Bounding an observable with 2-RDM conditions: 8 electrons in 7 orbitals of the molecule CB=C=C=O with its C3–C4 bond stretched to 2.10 Å

The molecule C₃H₃BO (SMILES CB=C=C=O, with its heavy atoms numbered from the left), with its C3–C4 bond stretched from 1.27 to 2.10 Å. Its heavy atoms lie along y. Bond lengths in Å: B–C3 1.36; C4–O 1.16. We keep 8 electrons in 7 atom-centred combinations of RHF/6-31G orbitals, and freeze the other 26. They are 1 = sp(O), 2 = px(C4), 3 = px(O), 4 = pz(C4), 5 = pz(O), 6 = px(B), 7 = px(C3).

H = Σ h_pq E_pq + ½ Σ (pq|rs)(E_pq E_rs − δ_qr E_ps), where E_pq = a_p†a_q + b_p†b_q, and a and b annihilate up and down electrons. Our bounds are for this finite model, defined by these rounded integrals, with h_pq = h_qp, (pq|rs) = (qp|rs) = (rs|pq) and all others zero. All energies are in millihartree.
h11 = −4508, h22 = −2726, h33 = −4253, h44 = −2706, h55 = −4249, h66 = −1144, h77 = −1726, h23 = −123, h26 = 5, h27 = −7, h36 = −6, h37 = −2, h45 = −129, h67 = −149
(11|11) = 898, (11|22) = 329, (11|33) = 765, (11|44) = 325, (11|55) = 764, (11|66) = 106, (11|77) = 149, (22|22) = 645, (22|33) = 376, (22|44) = 570, (22|55) = 368, (22|66) = 148, (22|77) = 241, (33|33) = 841, (33|44) = 364, (33|55) = 754, (33|66) = 112, (33|77) = 159, (44|44) = 629, (44|55) = 372, (44|66) = 153, (44|77) = 248, (55|55) = 838, (55|66) = 112, (55|77) = 160, (66|66) = 504, (66|77) = 312, (77|77) = 612
(12|12) = 4, (13|13) = 115, (14|14) = 4, (15|15) = 115, (23|23) = 5, (24|24) = 33, (25|25) = 1, (27|27) = 1, (34|34) = 1, (35|35) = 43, (45|45) = 5, (47|47) = 1, (67|67) = 6
(11|23) = −21, (11|27) = −5, (11|36) = 1, (11|37) = 3, (11|45) = −19, (22|23) = −2, (22|26) = −1, (22|27) = −10, (22|37) = −1, (22|45) = −1, (22|67) = −2, (33|23) = −15, (33|27) = −7, (33|36) = 1, (33|37) = 3, (33|45) = −11, (44|23) = −2, (44|26) = −1, (44|27) = −9, (44|67) = −2, (55|23) = −13, (55|27) = −6, (55|36) = 1, (55|37) = 3, (55|45) = −12, (66|23) = −1, (66|27) = −2, (66|37) = 2, (66|45) = −3, (66|67) = −4, (77|23) = −4, (77|26) = 1, (77|27) = −5, (77|36) = −1, (77|37) = 5, (77|45) = −7, (77|67) = −12
(12|13) = −11, (13|17) = 1, (14|15) = −10, (23|45) = 3, (24|35) = 4, (24|47) = −1, (25|34) = 1, (25|35) = −1, (34|35) = −1

We want two-sided bounds on A = n7, the number of electrons in px(C3), in the lowest singlet. Which conditions matter for it? The variational 2-RDM (two-electron reduced density matrix) lower bound, or bootstrap, is a semidefinite program. Its unknowns are the one- and two-body moments (expectation values), and it minimizes ⟨H⟩ under conditions that the true state meets. The moments that it finds, the minimizer, need not be those of any state. They can be taken real, and averaged over spin rotations and the changes of orbitals' signs that leave H unchanged. We start with the sum rules ⟨N⟩ = 8, ⟨E_pq N⟩ = 8⟨E_pq⟩ and ⟨S²⟩ = 0, and with ⟨O†O⟩ ≥ 0 for every O that removes two electrons (the P condition), adds two (Q) or moves one (G). To bound A, we minimize ⟨A⟩ or ⟨−A⟩ instead, with the ceiling ⟨H⟩ ≤ −16878.06, which is just above the energy of the trial state. At each step we try further conditions, going on to larger ones, up to a limit, if none gains much. We shortlist them by their results, and from that list keep the cheapest that narrows the range at least two thirds as much as the best. Tables also give the gain in the energy bound.

For orbital 1, say, α1 = a1†a1, β1 = b1†b1, α1′ = 1 − α1, n1 = E11, m1 = 2 − n1, q1 = n1 − 1, S1 is its spin, and z1 and s1 project on zero and single occupation. A configuration lists the number of electrons in each orbital. We compare with a trial state, here the lowest singlet eigenvector, at −16878.070. Its main configurations, with their weights rounded down, are 2110211 16.0%, 2021111 15.3%, 2110202 11.2%, 2021102 10.8%, 2111111 10.5%, 2020211 7.6%. Numbers are computed in floating point unless they are called proved. Proved bounds are rounded outwards. Unproved energies and gains can be off by 1 in their last digit, as we round them so that they add up. Working uses the printed numbers, an expectation value given without working uses the unrounded moments, and a 0 may be a small number rounded.

The trial state has ⟨A⟩ = 1.3175. Adding λA to H, made Hermitian, would change its energy by λ⟨A⟩ − ½χλ² to second order, with χ = 1.52 per hartree. So actual states with a small extra energy g can shift ⟨A⟩ by about √(2χg). P, Q and G bound the energy by −16881.513, which is g = 3.453 below the ceiling, and that suggests a range of ±0.1025. Diagonalizing H + λA for all λ shows that actual singlet states within that g shift it by −0.1026 and +0.1021 at most.

Step 1. The range is 1.2115 to 1.4160, a width of 0.2045. We always look at the end that is further from the trial state's value. Here that is the lower end, the minimizer of ⟨A⟩. We show a few of the moments, rounded, in units of 10⁻⁴. We mostly pick ones that differ a lot from the trial state's, or that A or a test below depends on.
moment | meaning | trial state | minimizer
n7 | electrons in px(C3) | 13175 | 12115
q6 | excess electrons in px(B) | −3513 | −2622
q7 | excess electrons in px(C3) | 3175 | 2115
s7 | px(C3) singly occupied | 5642 | 6207
S6·S7 | spin correlation of px(B) and px(C3) | −4056 | −4388
E72 | an electron from px(C4) to px(C3) | 1819 | 2091
E76n7 | an electron from px(B) to px(C3), times electrons in px(C3) | 6380 | 5878
Against the trial state, the minimizer changes the terms of H that move no electrons by −1.73. Among the others, it saves most on moving an electron from px(C4) to px(C3) (−2.54), then an electron from px(B) to px(C3) (−1.20).

In the first two steps we search separately for broken equations ⟨[H, E_pq]⟩ = 0, and may reserve a numbered test for one of them, even if other kinds of test promise more. To find the other numbered tests, we scan thousands of simple inequalities at the minimizer, and pick a few that it breaks, favouring short ones with a large estimated gain.

(1) An eigenstate's energy doesn't change to first order when px(B) is rotated into px(C3), so ⟨[H, E76]⟩ = 0. We write out the commutator's largest terms, with the moments as plain numbers, and add the others last.
⟨[H, E76]⟩ = ⟨−393 E76 + 288 E76n7 + 180 E76m6 − 161 q6 + 95 E76q4 + 161 q7 + 93 E76q2 + …⟩ = −393(0.8896) + 288(0.5878) + 180(0.6137) − 161(−0.2622) + 95(−0.3944) + 161(0.2115) + 93(−0.3616) + 5.22 ≈ −59.47, which is impossible.

(2) X = −q6 − q7, or 2 less the electrons in px(B) and px(C3), takes integer values, so X² ≥ X.
⟨X⟩ = ⟨−q6 − q7⟩ = −(−2622) − 2115 = 507
⟨X²⟩ = ⟨2 − s6 − s7 + 2 q6q7⟩ = 20000 − 6077 − 6207 + 2(−3632) = 452
⟨½X(X − 1)⟩ = ½(452) − ½(507) = −27.5, which is impossible. The trial state gives 2.

(3) An odd number of electrons in px(C4), px(O), px(B) and px(C3) leaves a net spin. With Y = q2 + q3 − q6 − q7 − 1 and T = S2 + S3 + S6 + S7, Y + 2Tz is odd, so its square is at least 1, and averaging over rotations gives 3Y² + 4T² ≥ 3.
⟨Y²⟩ = ⟨5 − 2 q2 − 2 q3 + 2 q6 + 2 q7 − s2 − s3 − s6 − s7 + 2 q2q3 − 2 q2q6 − 2 q2q7 − 2 q3q6 − 2 q3q7 + 2 q6q7⟩ = 50000 − 2(−3823) − 2(4327) + 2(−2622) + 2(2115) − 5202 − 4950 − 6077 − 6207 + 2(−4693) − 2(1027) − 2(−1126) − 2(−1310) − 2(959) + 2(−3632) = 9792
⟨T²⟩ = ⟨¾ s2 + ¾ s3 + ¾ s6 + ¾ s7 + 2 S2·S3 + 2 S2·S6 + 2 S2·S7 + 2 S3·S6 + 2 S3·S7 + 2 S6·S7⟩ = ¾(5202) + ¾(4950) + ¾(6077) + ¾(6207) + 2(−3586) + 2(13) + 2(−322) + 2(−161) + 2(55) + 2(−4388) = 49
⟨3Y² + 4T² − 3⟩ = 3(9792) + 4(49) − 30000 = −428, which is impossible. The trial state gives 162.

Erdahl's T1 condition is ⟨O†O + OO†⟩ ≥ 0 for any sum O of products of three annihilators. The three-body terms cancel. T2 is like T1, but for products of a creator followed by two annihilators. T2′ extends T2 by letting each of its two squares add its own single annihilators, on any of the same orbitals, to O. Braces limit O to some orbitals. Three sets in braces give the orbitals for each of O's three factors. We can ask that a few orbitals have a positive reduced density matrix, with only the electron numbers and spins that the other orbitals can complete. Its higher moments are new unknowns, shared with any other condition on those orbitals. The Brillouin conditions are ⟨[H, E_pq]⟩ = 0, which holds in any eigenstate. The stability condition is ⟨[O†, [H, O]]⟩ ≥ 0 for every combination O of the E_pq, which keeps N and S and so can't lower the energy.
A condition's cost is its number of Lagrange multipliers: one for an equation or inequality, and r(r + 1)/2 for each spin block with r rows, which makes 3724 for P, Q and G.
To search for good orbitals for a type of condition, we estimate the gains of many choices for the end that we look at, solve with up to three of the most promising, and list the best for that end. Other candidates may just take the orbitals of a numbered test. In all we solve with 18 conditions, and list 10.
condition | cost | energy gain | least ⟨A⟩ | greatest ⟨A⟩ | width
(1) alone | 1 | 0.000 | 1.2703 | 1.3471 | 0.0768
(3) alone | 1 | 0.047 | 1.2138 | 1.4158 | 0.2020
density matrix of {6,7} | 15 | 0.406 | 1.2215 | 1.4122 | 0.1907
Brillouin conditions | 21 | 0.000 | 1.2766 | 1.3426 | 0.0660
(2) for every choice of orbitals | 21 | 0.302 | 1.2196 | 1.4134 | 0.1938
T1 on {3,7}{2,3,6}{2,6,7} | 181 | 0.695 | 1.2261 | 1.4080 | 0.1819
T1 on {4,5,6,7} | 220 | 0.504 | 1.2224 | 1.4107 | 0.1883
T2 on {2,6,7} | 423 | 0.276 | 1.2166 | 1.4129 | 0.1963
T2′ on {2,6,7} | 606 | 0.535 | 1.2224 | 1.4098 | 0.1874
stability condition | 1225 | 0.000 | 1.2115 | 1.4160 | 0.2045
The Brillouin conditions close 0% of the energy gap, but 68% of the range. We keep (1) alone.

Step 2. We look at the lower end, the minimizer of ⟨A⟩.
moment | meaning | trial state | minimizer
n7 | electrons in px(C3) | 13175 | 12703
q2 | excess electrons in px(C4) | −4004 | −3643
S2·S7 | spin correlation of px(C4) and px(C3) | −145 | −444
S4·S6 | spin correlation of pz(C4) and px(B) | −3 | −149
E72 | an electron from px(C4) to px(C3) | 1819 | 2532

(4) An eigenstate's energy doesn't change to first order when px(C4) is rotated into px(C3), so ⟨[H, E72]⟩ = 0.
⟨[H, E72]⟩ = ⟨−341 E72 + 402 E72m2 + 369 E72n7 − 217 E72q3 − 322 E72q4 + 187 E73 − 165 E62 + …⟩ = −341(0.2532) + 402(0.1799) + 369(0.1569) − 217(0.1717) − 322(−0.0956) + 187(−0.1402) − 165(0.1572) + (−3.61) ≈ −18.37, which is impossible.

(5) X = q2 + q3, the electrons in px(C4) and px(O) less 2, takes integer values, so X² ≥ X.
⟨X⟩ = ⟨q2 + q3⟩ = −3643 + 4366 = 723
⟨X²⟩ = ⟨2 − s2 − s3 + 2 q2q3⟩ = 20000 − 5298 − 4932 + 2(−4567) = 636
⟨½X(X − 1)⟩ = ½(636) − ½(723) = −43.5, which is impossible. The trial state gives 10.9.

Doublet or quartet limits O to that spin. A triangle inequality says that the probabilities of an occupation pattern on three spin orbitals and of its opposite have a nonnegative sum.
We solve with 15 conditions, and list 9.
condition | cost | energy gain | least ⟨A⟩ | greatest ⟨A⟩ | width
(4) alone | 1 | 0.000 | 1.2746 | 1.3451 | 0.0705
(5) alone | 1 | 0.021 | 1.2718 | 1.3471 | 0.0753
(5) for every choice of orbitals | 21 | 0.021 | 1.2718 | 1.3471 | 0.0753
Brillouin conditions | 21 | 0.000 | 1.2766 | 1.3426 | 0.0660
doublet T1 on {3,7}{2,3,6}{2,6,7} | 171 | 0.687 | 1.2819 | 1.3460 | 0.0641
T2 on {2,3,7}†{2,7}{6,7} | 276 | 0.199 | 1.2742 | 1.3468 | 0.0726
all triangle inequalities | 728 | 0.003 | 1.2705 | 1.3471 | 0.0766
quartet T2 on {2,3,5,6}†{2,5,6,7}{3,5,6,7} | 820 | 0.401 | 1.2759 | 1.3463 | 0.0704
T1 on {2,4,5,6,7} | 875 | 0.791 | 1.2813 | 1.3457 | 0.0644
The Brillouin conditions close 0% of the energy gap, and 14% of the range. We keep the Brillouin conditions.

Step 3. We look at the lower end, the minimizer of ⟨A⟩.
moment | meaning | trial state | minimizer
n7 | electrons in px(C3) | 13175 | 12766
q7 | excess electrons in px(C3) | 3175 | 2766
s7 | px(C3) singly occupied | 5642 | 6186
S4·S6 | spin correlation of pz(C4) and px(B) | −3 | −185
E72 | an electron from px(C4) to px(C3) | 1819 | 2016

(6) X = m1 − q6 − q7, or 4 less the electrons in sp(O), px(B) and px(C3), takes integer values, so X² ≥ X.
⟨X⟩ = ⟨m1 − q6 − q7⟩ = 21 − (−3288) − 2766 = 543
⟨X²⟩ = ⟨2 + m1 + 2 z1 − s6 − s7 − 2 m1q6 − 2 m1q7 + 2 q6q7⟩ = 20000 + 21 + 2(10) − 6048 − 6186 − 2(18) − 2(−14) + 2(−3685) = 429
⟨½X(X − 1)⟩ = ½(429) − ½(543) = −57, which is impossible. The trial state gives 10.2.

(7) An odd number of electrons in pz(C4), pz(O), px(B) and px(C3) leaves a net spin. With Y = q4 + q5 − q6 − q7 − 1 and T = S4 + S5 + S6 + S7, Y + 2Tz is odd, so 3Y² + 4T² ≥ 3.
⟨Y²⟩ = ⟨5 − 2 q4 − 2 q5 + 2 q6 + 2 q7 − s4 − s5 − s6 − s7 + 2 q4q5 − 2 q4q6 − 2 q4q7 − 2 q5q6 − 2 q5q7 + 2 q6q7⟩ = 50000 − 2(−4246) − 2(4308) + 2(−3288) + 2(2766) − 5001 − 4964 − 6048 − 6186 + 2(−5007) − 2(1470) − 2(−1294) − 2(−1488) − 2(1304) + 2(−3685) = 9265
⟨T²⟩ = ⟨¾ s4 + ¾ s5 + ¾ s6 + ¾ s7 + 2 S4·S5 + 2 S4·S6 + 2 S4·S7 + 2 S5·S6 + 2 S5·S7 + 2 S6·S7⟩ = ¾(5001) + ¾(4964) + ¾(6048) + ¾(6186) + 2(−3697) + 2(−185) + 2(129) + 2(124) + 2(−137) + 2(−4339) ≈ 439
⟨3Y² + 4T² − 3⟩ = 3(9265) + 4(439) − 30000 = −449, which is impossible. The trial state gives 131.

We solve with 15 conditions, and list 9.
condition | cost | energy gain | least ⟨A⟩ | greatest ⟨A⟩ | width
(7) alone | 1 | 0.000 | 1.2775 | 1.3426 | 0.0651
T1 on {6,7} | 3 | 0.403 | 1.2839 | 1.3426 | 0.0587
(6) for every choice of orbitals | 35 | 0.052 | 1.2794 | 1.3426 | 0.0632
T2′ on {1,3} | 81 | 0.001 | 1.2766 | 1.3426 | 0.0660
density matrix of {1,6,7} | 105 | 0.437 | 1.2858 | 1.3425 | 0.0567
T2 on {2,3}†{2,6,7}{3,6,7} | 484 | 0.248 | 1.2804 | 1.3424 | 0.0620
T2′ on {2,3,6,7}†{6,7}{3,6,7} | 898 | 0.826 | 1.2829 | 1.3411 | 0.0582
density matrix of {4,5,6,7} | 902 | 0.891 | 1.2869 | 1.3412 | 0.0543
stability condition | 1225 | 0.000 | 1.2766 | 1.3426 | 0.0660
We keep the density matrix of {1,6,7}.

Step 4. We look at the lower end, the minimizer of ⟨A⟩.
moment | meaning | trial state | minimizer
n7 | electrons in px(C3) | 13175 | 12858
s6 | px(B) singly occupied | 5514 | 6094
S6·S7 | spin correlation of px(B) and px(C3) | −4056 | −4450
E72 | an electron from px(C4) to px(C3) | 1819 | 1863
E76² | a pair from px(B) to px(C3) | 2702 | 2152

We solve with 24 conditions, and list 10. From a long list like this one we also drop some at random, but never the best of all for that end.
condition | cost | energy gain | least ⟨A⟩ | greatest ⟨A⟩ | width
T1 on {2,3,6,7} | 220 | 0.324 | 1.2879 | 1.3418 | 0.0539
all triangle inequalities | 728 | 0.002 | 1.2858 | 1.3425 | 0.0567
stability condition | 1225 | 0.000 | 1.2858 | 1.3425 | 0.0567
T2 on {2,3,6,7}†{2,6,7}{2,3,6,7} | 2130 | 0.552 | 1.2881 | 1.3408 | 0.0527
T1 on {2,3,4,5,6,7} | 2695 | 0.696 | 1.2896 | 1.3404 | 0.0508
T2′ on {3,4,5,7} | 2928 | 0.370 | 1.2876 | 1.3418 | 0.0542
T2′ on {2,4,5,6,7}†{2,6,7}{3,6,7} | 3868 | 0.666 | 1.2885 | 1.3404 | 0.0519
quartet T2 on {2,3,4,5,6,7} | 4095 | 0.750 | 1.2903 | 1.3400 | 0.0497
all of T1 | 6958 | 0.859 | 1.2910 | 1.3398 | 0.0488
T2′ on {2,3,5,6,7}†{2,4,7}{3,4,5,6,7} | 11983 | 1.458 | 1.2939 | 1.3361 | 0.0422
We keep T2′ on {2,3,5,6,7}†{2,4,7}{3,4,5,6,7}.

Step 5. We look at the lower end, the minimizer of ⟨A⟩. The unit is now 10⁻⁵.
moment | meaning | trial state | minimizer
n7 | electrons in px(C3) | 131748 | 129388
s6 | px(B) singly occupied | 55141 | 59651
s7 | px(C3) singly occupied | 56420 | 60382
S6·S7 | spin correlation of px(B) and px(C3) | −40561 | −43755
E76² | a pair from px(B) to px(C3) | 27018 | 23021

(8) This tests the amplitude for moving an electron from px(B) to px(C3) with the T1 operators u = a6a7b7, v = a6b6a7 and w = a2a7b7, writing (u,v) for ⟨u†v + vu†⟩.
(u,u) = ⟨α6α7β7 + α6′α7′β7′⟩ = ⟨½ − ½ s7 + ½ q6q7⟩ = 50000 − ½(60382) + ½(−38356) = 631
(v,v) = ⟨α6β6α7 + α6′β6′α7′⟩ = ⟨½ − ½ s6 + ½ q6q7⟩ = 50000 − ½(59651) + ½(−38356) = 996.5
(w,w) = ⟨α2α7β7 + α2′α7′β7′⟩ = ⟨½ − ½ s7 + ½ q2q7⟩ = 50000 − ½(60382) + ½(−13891) = 12863.5
(u,v) = ⟨b7†b6 − b7†b6α6 − b7†b6α7⟩ = ⟨−½ E76n7 + ½ E76m6⟩ = −½(63419) + ½(65005) = 793
(u,w) = ⟨−a6†a2 + a6†a2α7 + a6†a2β7⟩ = ⟨½ E62q7⟩ = ½(−3172) = −1586
(v,w) = ⟨−a2†b7†b6a6⟩ = ⟨−½ E26E76⟩ = −½(3069) = −1534.5
For O = 20u − 15v + w, (O,O) = 400(631) + 225(996.5) + 12863.5 − 600(793) + 40(−1586) − 30(−1534.5) = −3729, which is impossible. The trial state gives 17830.

We solve with 9 conditions, and list 6.
condition | cost | energy gain | least ⟨A⟩ | greatest ⟨A⟩ | width
T1 on {2,6,7} | 37 | 0.037 | 1.2941 | 1.3360 | 0.0419
all triangle inequalities | 728 | 0.000 | 1.2939 | 1.3361 | 0.0422
density matrix of {2,3,4,5} | 902 | 0.745 | 1.3007 | 1.3313 | 0.0306
quartet T2 on {2,3,4,5,7} | 1275 | 0.023 | 1.2940 | 1.3359 | 0.0419
density matrices of {2,3,4,5} and {2,4,5,7} | 1804 | 0.855 | 1.3019 | 1.3304 | 0.0285
doublet T2 on {1,2,3,4,5}†{4,5}{1,2,3,4,5} | 3240 | 0.139 | 1.2950 | 1.3353 | 0.0403
We keep the density matrix of {2,3,4,5}.

Step 6. We look at the lower end, the minimizer of ⟨A⟩. The unit is now 10⁻⁴.
moment | meaning | trial state | minimizer
n7 | electrons in px(C3) | 13175 | 13007
s6 | px(B) singly occupied | 5514 | 5835
S6·S7 | spin correlation of px(B) and px(C3) | −4056 | −4279
E31² | a pair from sp(O) to px(O) | −75 | −91
E76² | a pair from px(B) to px(C3) | 2702 | 2406

We solve with 11 conditions, and list 8.
condition | cost | energy gain | least ⟨A⟩ | greatest ⟨A⟩ | width
density matrix of {2,3,6,7} | 902 | 0.105 | 1.3023 | 1.3307 | 0.0284
doublet T1 on {4,5,6}{2,3,6,7}{3,5,6,7} | 1431 | 0.053 | 1.3014 | 1.3310 | 0.0296
density matrices of {1,2,6,7} and {2,3,6,7} | 1804 | 0.122 | 1.3025 | 1.3305 | 0.0280
T2 on {2,3,4,5,7}†{2,3,6,7}{2,3,6,7} | 3705 | 0.040 | 1.3011 | 1.3310 | 0.0299
quartet T2 on {2,3,4,5,6,7} | 4095 | 0.066 | 1.3014 | 1.3307 | 0.0293
all of T1 | 6958 | 0.140 | 1.3026 | 1.3303 | 0.0277
T2 on {2,3,4,5}†{2,3,5,7}{2,3,4,5,6} | 9346 | 0.048 | 1.3012 | 1.3309 | 0.0297
T2′ on {1,2,3,4,5}†{1,2,3,4}{1,2,3,4,5} | 9790 | 0.117 | 1.3021 | 1.3304 | 0.0283
We keep the density matrix of {2,3,6,7}.

For comparison, we add whole conditions to P, Q and G in place of ours.
condition | cost | energy gap | width | width with the Brillouin conditions too
all of T1 | 6958 | 2.148 | 0.1614 | 0.0489
all of T2′ | 74781 | 0.391 | 0.0698 | 0.0215

For the conditions that we kept, the Lagrange multipliers write A and −A as constants plus terms with nonnegative expectation values (sum-of-squares certificates, too long to print). Rounding them and the trial state, checking in exact arithmetic and rounding the result outwards proves 1.3023 ≤ ⟨A⟩ ≤ 1.3307.